Building the Kantorovich potential of three electrons on 10 sites of a diamond lattice

A finite lattice model has three electrons, at most one per site. With coordinates in units of 1/√3, the sites are A (2,1,0), B (0,3,0), C (3,0,1), D (1,2,1), E (3,4,1), F (0,1,2), G (2,3,2), H (4,5,2), J (1,0,3), K (3,2,3). The Coulomb pair energy 60/r is rounded to w = 60, 37, 31, 26, 24, 21, 20, 18, 18 at squared distances r² = 1, 8/3, 11/3, 16/3, 19/3, 8, 9, 32/3, 35/3. The mean occupations are ρ = A 0.2, B 0.1, C 0.1, D 0.3, E 0.2, F 0.2, G 0.7, H 0.1, J 0.8, K 0.3. A plan is a mixture of configurations (lists of occupied sites) with these means, and V is the least mean repulsion of any plan. No quantum state with these occupations has less.

The pair energies are
   B  C  D  E  F  G  H  J  K
A 37 60 60 31 37 37 21 31 31
B    24 60 31 37 37 21 24 24
C       37 26 31 31 20 37 37
D          37 60 60 24 37 37
E             24 60 60 21 37
F                37 18 60 31
G                   37 31 60
H                      18 31
J                         37

Given any potential u on the sites, call a configuration's repulsion minus its sum of u its net energy. If c is the lowest of the 120 net energies, averaging gives V ≥ c + Σ u_i ρ_i. Start from the Hartree potential Σ_{j≠i} w_ij ρ_j, rounded: u = A 103, B 96, C 101, D 126, E 104, F 122, G 98, H 81, J 74, K 112. The lowest are CEF, EFK, with c = 81 − 101 − 104 − 122 = −246, so V ≥ −246 + 292.8 = 46.8.

If every lowest configuration has at most k electrons in a set S, but ρ(S) > k, raising u on S by δ gains δ(ρ(S) − k), until a fuller configuration ties. Each step scans many sets for an S with a large gain. It lists the configurations that are lowest, then one that ties with them soonest and its present net energy.
1. S = GJ has ρ = 1.5 but gets none from CEF, EFK. CFG has 1 there, at 99 − 101 − 122 − 98 = −222, so δ = 24. Now u = (103, 96, 101, 126, 104, 122, 122, 81, 98, 112), c = −246, V ≥ 82.8.
2. S = GJK has ρ = 1.8 but gets at most 1 from CEF, CFG, EFK. FGK has 2 there, at 128 − 122 − 122 − 112 = −228, so δ = 18. Now u = (103, 96, 101, 126, 104, 122, 140, 81, 116, 130), c = −264, V ≥ 97.2.
3. S = DEGHJ has ρ = 2.1 but gets 1 from CFG, EFK, FGK. DJK has 2 there, at 111 − 126 − 116 − 130 = −261, so δ = 3. Now u = (103, 96, 101, 129, 107, 122, 143, 84, 119, 130), c = −267, V ≥ 100.5.
4. S = DEGH has ρ = 1.3 but gets 1 from CFG, DJK, EFK, FGK. DGJ has 2 there, at 128 − 129 − 143 − 119 = −263, so δ = 4. Now u = (103, 96, 101, 133, 111, 122, 147, 88, 119, 130), c = −271, V ≥ 101.7.
5. S = CEHJ has ρ = 1.2 but gets at most 1 from CFG, DGJ, DJK, EFK, FGK. CGJ has 2 there, at 99 − 101 − 147 − 119 = −268, so δ = 3. Now u = (103, 96, 104, 133, 114, 122, 147, 91, 122, 130), c = −274, V ≥ 102.3.
6. S = AB has ρ = 0.3 but gets none from CFG, CGJ, DEJ, DGJ, DJK, EFK, GHJ. AGJ has 1 there, at 99 − 103 − 147 − 122 = −273, so δ = 1. Now u = (104, 97, 104, 133, 114, 122, 147, 91, 122, 130), c = −274, V ≥ 102.6.

The lowest configurations can now be mixed into ρ, and such a plan attains the bound:
probability | configuration | repulsion | sum of u
0.2 | AGJ | 37 + 31 + 31 = 99 | 373
0.2 | DGJ | 60 + 37 + 31 = 128 | 402
0.2 | EFK | 24 + 37 + 31 = 92 | 366
0.1 | BGJ | 37 + 24 + 31 = 92 | 366
0.1 | CGJ | 31 + 37 + 31 = 99 | 373
0.1 | DJK | 37 + 37 + 37 = 111 | 385
0.1 | GHJ | 37 + 31 + 18 = 86 | 360
Hence V = 0.2·99 + 0.2·128 + 0.2·92 + 0.1·92 + 0.1·99 + 0.1·111 + 0.1·86 = 102.6, which is 43.9 below the mean field, Σ_{i<j} w_ij ρ_i ρ_j = 146.5. Relative to that 43.9, the gap was 127% initially, 45% after step 1, 4.8% after step 3 and 0.68% after step 5.